The transverse-field Ising model on a 10-site fragment of the face-centred cubic lattice, at Γ = 2

With Pauli matrices on 10 sites, H = C − Γ Σ Xᵢ and C = Σ J ZᵢZⱼ over 14 bonds:
J = 1 on 1–2, 2–3, 2–4, 2–5, 3–5, 3–8, 4–5, 4–9, 6–7, 7–8, 7–9, 7–10, 8–10, 9–10
Bound the lowest energy E₀.

Bounds are rounded outwards (lower ones down, upper ones up), and the values g(b) are rounded down before they are summed. Errors come from the printed bounds.

C is least, −10, in 2 configurations, such as {2,5,6,8,9} down, which frustrates 2–5, 7–10. So −10 − 10×2 = −30 ≤ E₀ ≤ −20, the energy with every X = 1. Give each site half of its bonds' energy, of size at most ½Σ|J|. Xᵢ anticommutes with that, so E₀ ≥ −2×√(2² + 0.5²) − 6×√(2² + 1.5²) − 2×√(2² + 2²) ≥ −24.780.

No off-diagonal element is positive, so E₀ ≥ min Hψ/ψ over configurations, for any ψ > 0 (Barta). Take ψ = r^(C/2) with r = 0.807. If flipping site i raises C by 2bᵢ, then Hψ/ψ = Σ g(bᵢ) with g(b) = −b/2 − 2×0.807ᵇ, which is at least −2.849 at b = 4, −2.552 at 3, −2.303 at 2, −2.114 at 1, −2 at 0, −1.979 at −1, −2.072 at −2, −2.306 at −3, −2.716 at −4. The worst configuration at each value of C:
C | configurations | down spins of the worst | Hψ/ψ
−10 | 2 | {2,5,6,8,9} | 4g(3) + 2g(2) + 4g(1) ≥ −23.27
−8 | 12 | {2,5,8,9} | 4g(3) + g(2) + 3g(1) + g(0) + g(−1) ≥ −22.832
−6 | 52 | {5,6,8,9} | 3g(3) + g(2) + 4g(1) + g(−1) + g(−2) ≥ −22.466
−4 | 148 | {2,5,6,8} | 2g(3) + g(2) + 4g(1) + g(0) + g(−1) + g(−3) ≥ −22.148
−2 | 238 | {1,3,4,6} | 2g(3) + g(2) + 3g(1) + 2g(−1) + g(−2) + g(−3) ≥ −22.085
0 | 216 | {1,3,4} | 2g(3) + g(2) + 2g(1) + 3g(−1) + g(−3) + g(−4) ≥ −22.594
2 | 136 | {3,4} | 2g(3) + g(1) + g(0) + 4g(−1) + g(−3) + g(−4) ≥ −22.156
4 | 104 | {2,5} | g(2) + 4g(1) + g(−1) + 3g(−3) + g(−4) ≥ −22.372
6 | 78 | {2} | g(4) + g(1) + 4g(−1) + 3g(−3) + g(−4) ≥ −22.513
8 | 28 | {3} | g(3) + 4g(−1) + g(−2) + 3g(−3) + g(−4) ≥ −22.174
10 | 4 | {1,6} | 2g(1) + 2g(−2) + 6g(−3) ≥ −22.208
12 | 4 | {1} | g(1) + g(−1) + g(−2) + 6g(−3) + g(−4) ≥ −22.717
14 | 2 | {} | 2g(−1) + 6g(−3) + 2g(−4) ≥ −23.226
So Barta's bound is E₀ ≥ −23.27.

The eigenvector certifies −21.52582 ≤ E₀ ≤ −21.52581. It has mean X ≈ 0.93, and weight ≈ 0.025 on the 2 minima of C. Optimized Barta and Rayleigh bounds, with sizes counted after symmetry, and errors from that upper end relative to the 1.52581 that it gains below −20:
  log ψ ∝ C (1 parameter): −23.258 (114%) and −21.477 (3.2%)
  a weight per bond (5 parameters): −22.539 (66%) and −21.488 (2.5%)
  + ZᵢZⱼ at distance 2 (10 parameters, 0.1 s): −21.791 (17%) and −21.5224 (0.22%)
  + all ZᵢZⱼ (18 parameters): −21.645 (7.8%) and −21.52532 (0.032%)
  + any function of each bᵢ (22 parameters): −21.582 (3.7%) and −21.52563 (0.012%)
Minimizing ⟨H⟩ subject only to ⟨O†O⟩ ≥ 0 needs no enumeration. It gives −21.615 (5.8%; 58 moments) with O spanned by 1 and single Paulis, −21.615 (5.8%; 110 moments) with bond ZZ too and −21.5288 (0.20%; 605 moments, 0.5 s) with all bond strings.

The two simple lower bounds at other fields, each retuned, with wC shared out among the sites and the rest bounded by C's minimum:
Γ | w | anticommutation ≥ | r | Barta ≥ | E₀ ≤
0.25 | 0.15 | −11.83 | 0.48 | −10.71 | −10.19
1 | 0.7 | −17.26 | 0.697 | −15.12 | −13.17
3 | 1 | −33.42 | 0.8593 | −32.36 | −31.04
10 | 1 | −101.10 | 0.9524 | −100.80 | −100.33